Completing the square for a Coulomb-plus-quadratic potential in three dimensions

(a) A particle in three dimensions has H = −∇² + V with V = r²/4 − 1/r (ħ²/2m = 1). E₀ is its lowest energy with angular momentum ℓ = 3. Bound E₀ from below by factorizing H, and from above by a trial state.
(b) As in (a), with V = r²/4 − 6/r.

Bounds are rounded outwards (lower ones down, upper ones up). Gaps, and the percentages by which bounds miss, come from the rounded numbers as printed.

(a) Writing ψ = r³Yf(r), with Y a spherical harmonic, makes f a radial function in 9 dimensions, with ∇²f = f″ + 8f′/r and weight r⁸.

For real W(r), integrating ‖f′ + Wf‖² by parts gives H = A†A + U, with A = d/dr + W and U = V + div W − W², where div W = W′ + 8W/r (it is enough to treat f that vanish near r = 0). As A†A ≥ 0, E₀ ≥ inf U, and a number lies under U if the difference can be written with no negative term.

With W = a, U = r²/4 − a² + (8a − 1)/r, and inf U is largest near a = 1.45. For W = 3/2,
  div W = 12/r and W² = 9/4
  U = r²/4 − 9/4 + 11/r
  r(U − 29/8) = r³/4 − 47r/8 + 11 = (r − 8/3)²(r/4 + 1/3) + (r − 47/16)² + 5/6912 ≥ 0
so E₀ ≥ 29/8 = 3.625.

With W = br + a, U = (1/4 − b²)r² − 2abr + 9b − a² + (8a − 1)/r, and inf U is largest near a = 0.125 and b = 0.479. For W = 12r/25 + 1/8,
  div W = 108/25 + 1/r and W² = 144r²/625 + 3r/25 + 1/64
  U = 49r²/2500 − 3r/25 + 6887/1600
  U − 103/25 = 49r²/2500 − 3r/25 + 59/320 = (49/2500)(r − 150/49)² + 11/15680 ≥ 0
so E₀ ≥ 103/25 = 4.12.

Upper bound. The mean energy of any trial state is at least E₀. The state f = e^(−a²r²/2) has ⟨rⁿ⁺²⟩/⟨rⁿ⟩ = (n + 9)/(2a²) and ⟨r⟩ = 128/(35√π·a), and kinetic energy 9a²/2. So ⟨H⟩ = 9a²/2 + 9/(8a²) − 32a/(35√π), which has a minimum near a = 0.722, and a = 18/25 gives E₀ ≤ 1458/625 + 625/288 − 576/(875√π) < 4.13155.

So 4.12000 ≤ E₀ ≤ 4.13155, a gap of 0.49% of the kinetic energy (2.35). Numerically (uncertified) E₀ ≈ 4.130964. On the same scale the lower bounds 3.62500 and 4.12000 miss it by 22% and 0.47%, and the upper by 0.025%. In the numerical state, and for the last W, ⟨A†A⟩ makes up under 1% of E₀ − 103/25 and ⟨U − 103/25⟩ the rest.

(b) With W = a, U = r²/4 − a² + (8a − 6)/r, and inf U is largest near a = 1.65. For W = 3/2,
  div W = 12/r and W² = 9/4
  U = r²/4 − 9/4 + 6/r
  r(U − 5/3) = r³/4 − 47r/12 + 6 = (r − 7/3)²(r/4 + 47/48) + (3/16)(r − 17/9)² ≥ 0
so E₀ ≥ 5/3 > 1.666.

With W = br + a, U = (1/4 − b²)r² − 2abr + 9b − a² + (8a − 6)/r, and inf U is largest near a = 0.750 and b = 0.376. For W = 3r/8 + 3/4,
  div W = 27/8 + 6/r and W² = 9r²/64 + 9r/16 + 9/16
  U = 7r²/64 − 9r/16 + 45/16
  U − 117/56 = 7r²/64 − 9r/16 + 81/112 = (7/64)(r − 18/7)² ≥ 0
so E₀ ≥ 117/56 > 2.089.

Upper bound. The state f = e^(−a²r²/2) has ⟨rⁿ⁺²⟩/⟨rⁿ⟩ = (n + 9)/(2a²) and ⟨r⟩ = 128/(35√π·a), and kinetic energy 9a²/2. So ⟨H⟩ = 9a²/2 + 9/(8a²) − 192a/(35√π), which has a minimum near a = 0.812, and a = 4/5 gives E₀ ≤ 72/25 + 225/128 − 768/(175√π) < 2.162.

So 2.089 ≤ E₀ ≤ 2.162, a gap of 2.4% of the kinetic energy (2.99). Numerically (uncertified) E₀ ≈ 2.1387. On the same scale the lower bounds 1.666 and 2.089 miss it by 16% and 1.7%, and the upper by 0.78%. In the numerical state, and for the last W, ⟨A†A⟩ makes up 2% of E₀ − 117/56 and ⟨U − 117/56⟩ the other 98%.